Necessary and sufficient conditions for the finite-range well 1/√r to bind

In the continuum in three dimensions, H = −∇² − g v(r) (ħ = 1, mass ½), with v(r) = 1/√r for r < 1 and v = 0 beyond. For angular momenta ℓ = 0, 1, 3, 4, 5, 6 and 10, bound the coupling at which the first bound state appears.

Bounds and their coefficients are rounded outwards (lower bounds down, sufficient couplings up). The table of lower bounds and the errors come from the printed numbers.

With t = ln r and λ = ℓ + ½, a sector binds exactly when some w(t), which stands for √r times the radial function, has ∫(w′² + λ²w²) dt < g∫q w² dt, where q = r²v. Hölder's inequality and the sharp Sobolev inequality on the line then require g^p I(p) ≥ C(2λ)^(2p−1), with I(p) = ∫q^p dt and C = p^p Γ(p)²/((p − 1)^(p−1) Γ(2p)) (Glaser–Martin–Grosse–Thirring). p = 1 is Bargmann's condition.

I(1) = ∫₀¹ √r dr = 2/3 ≈ 0.666667, so g ≥ 3λ
I(5/4) ≈ 0.533333, so g ≥ 4.2634λ^(6/5)
I(3/2) ≈ 0.4444444, so g ≥ 4.3849λ^(4/3)
I(2) = ∫₀¹ r² dr = 1/3 ≈ 0.333333, so g ≥ 4λ^(3/2)
I(3) = ∫₀¹ r^(7/2) dr = 2/9 ≈ 0.222222, so g ≥ 3.1879λ^(5/3)
I(4) = ∫₀¹ r⁵ dr = 1/6 ≈ 0.166667, so g ≥ 2.6855λ^(7/4)
I(6) = ∫₀¹ r⁸ dr = 1/9 ≈ 0.111111, so g ≥ 2.1518λ^(11/6)
p → ∞ is Hardy's bound. q peaks at r = 1, and q ≤ 1 gives g ≥ λ².

The resulting lower bounds on g are:
ℓ | p = 1 | 5/4 | 3/2 | 2 | 3 | 4 | 6 | ∞
0 | 1.50 | 1.85 | 1.74 | 1.41 | 1.00 | 0.798 | 0.603 | 0.250
1 | 4.50 | 6.93 | 7.52 | 7.34 | 6.26 | 5.45 | 4.52 | 2.25
3 | 10.5 | 19.1 | 23.3 | 26.1 | 25.7 | 24.0 | 21.3 | 12.2
4 | 13.5 | 25.9 | 32.5 | 38.1 | 39.1 | 37.3 | 33.9 | 20.2
5 | 16.5 | 32.9 | 42.5 | 51.5 | 54.6 | 53.0 | 48.9 | 30.2
6 | 19.5 | 40.2 | 53.1 | 66.2 | 72.1 | 71.0 | 66.5 | 42.2
10 | 31.5 | 71.6 | 100 | 136 | 160 | 164 | 160 | 110

As v never rises, the s wave also needs √g ∫√v dr ≥ π/2 (Calogero–Cohn), and ∫√v dr ≈ 1.33333 gives g ≥ 1.38. Martin's s-wave condition is g² ∫v dr ∫r²v dr ≥ 1. Here ∫v dr = 2 and ∫r²v dr = 2/5 = 0.4, so g ≥ 1.11.

Any trial w gives a sufficient coupling, the left side's integral over the right's. Calogero's has a kink at r = R, and the Sobolev optimizers are smooth.
ℓ = 0: √min(r/R, R/r) with R = 0.7 gives 1/0.46294, or 2.17. √sech(ln(r/0.6)) gives (3π/8)/0.586782, or 2.008.
ℓ = 1: min(r/R, R/r)^(3/2) with R = 0.77 gives 3/0.29624, or 10.13. √sech(3 ln(r/0.71)) gives (9π/8)/0.420207, or 8.42.
ℓ = 3: min(r/R, R/r)^(7/2) with R = 0.83 gives 7/0.17711, or 39.6. sech(7 ln(r/0.77)/2) gives (28/3)/0.314450, or 29.69.
ℓ = 4: min(r/R, R/r)^(9/2) with R = 0.85 gives 9/0.14824, or 60.8. sech²(9 ln(r/0.76)/4) gives (72/5)/0.325599, or 44.23.
ℓ = 5: min(r/R, R/r)^(11/2) with R = 0.86 gives 11/0.12772, or 86.2. sech²(11 ln(r/0.78)/4) gives (88/5)/0.288382, or 61.1.
ℓ = 6: min(r/R, R/r)^(13/2) with R = 0.87 gives 13/0.11230, or 115.8. sech²(13 ln(r/0.8)/4) gives (104/5)/0.258895, or 80.4.
ℓ = 10: min(r/R, R/r)^(21/2) with R = 0.91 gives 21/0.076022, or 277. sech³(7 ln(r/0.83)/2) gives (192/5)/0.211577, or 181.5.

A validated node count gives the true thresholds, and relative errors are measured from the middle of its interval. The table has them for the better upper bound and for the best finite p above. Its last columns share out the latter's loss, unless that is negligible, between the two inequalities, in the true state (uncertified).
ℓ | between | upper bound's error | p | its error | Hölder's share | Sobolev's
0 | 1.9593 and 1.9594 | 2.5% | 5/4 | 5.6% | 89% | 11%
1 | 8.258 and 8.259 | 2.0% | 3/2 | 8.9% | 84% | 16%
3 | 29.069 and 29.070 | 2.1% | 2 | 10% | 83% | 17%
4 | 43.278 and 43.279 | 2.2% | 3 | 9.7% | 86% | 14%
5 | 59.91 and 59.92 | 2.0% | 3 | 8.9% | 86% | 14%
6 | 78.94 and 78.95 | 1.8% | 3 | 8.7% | 85% | 15%
10 | 178.25 and 178.26 | 1.8% | 4 | 8.0% | 84% | 16%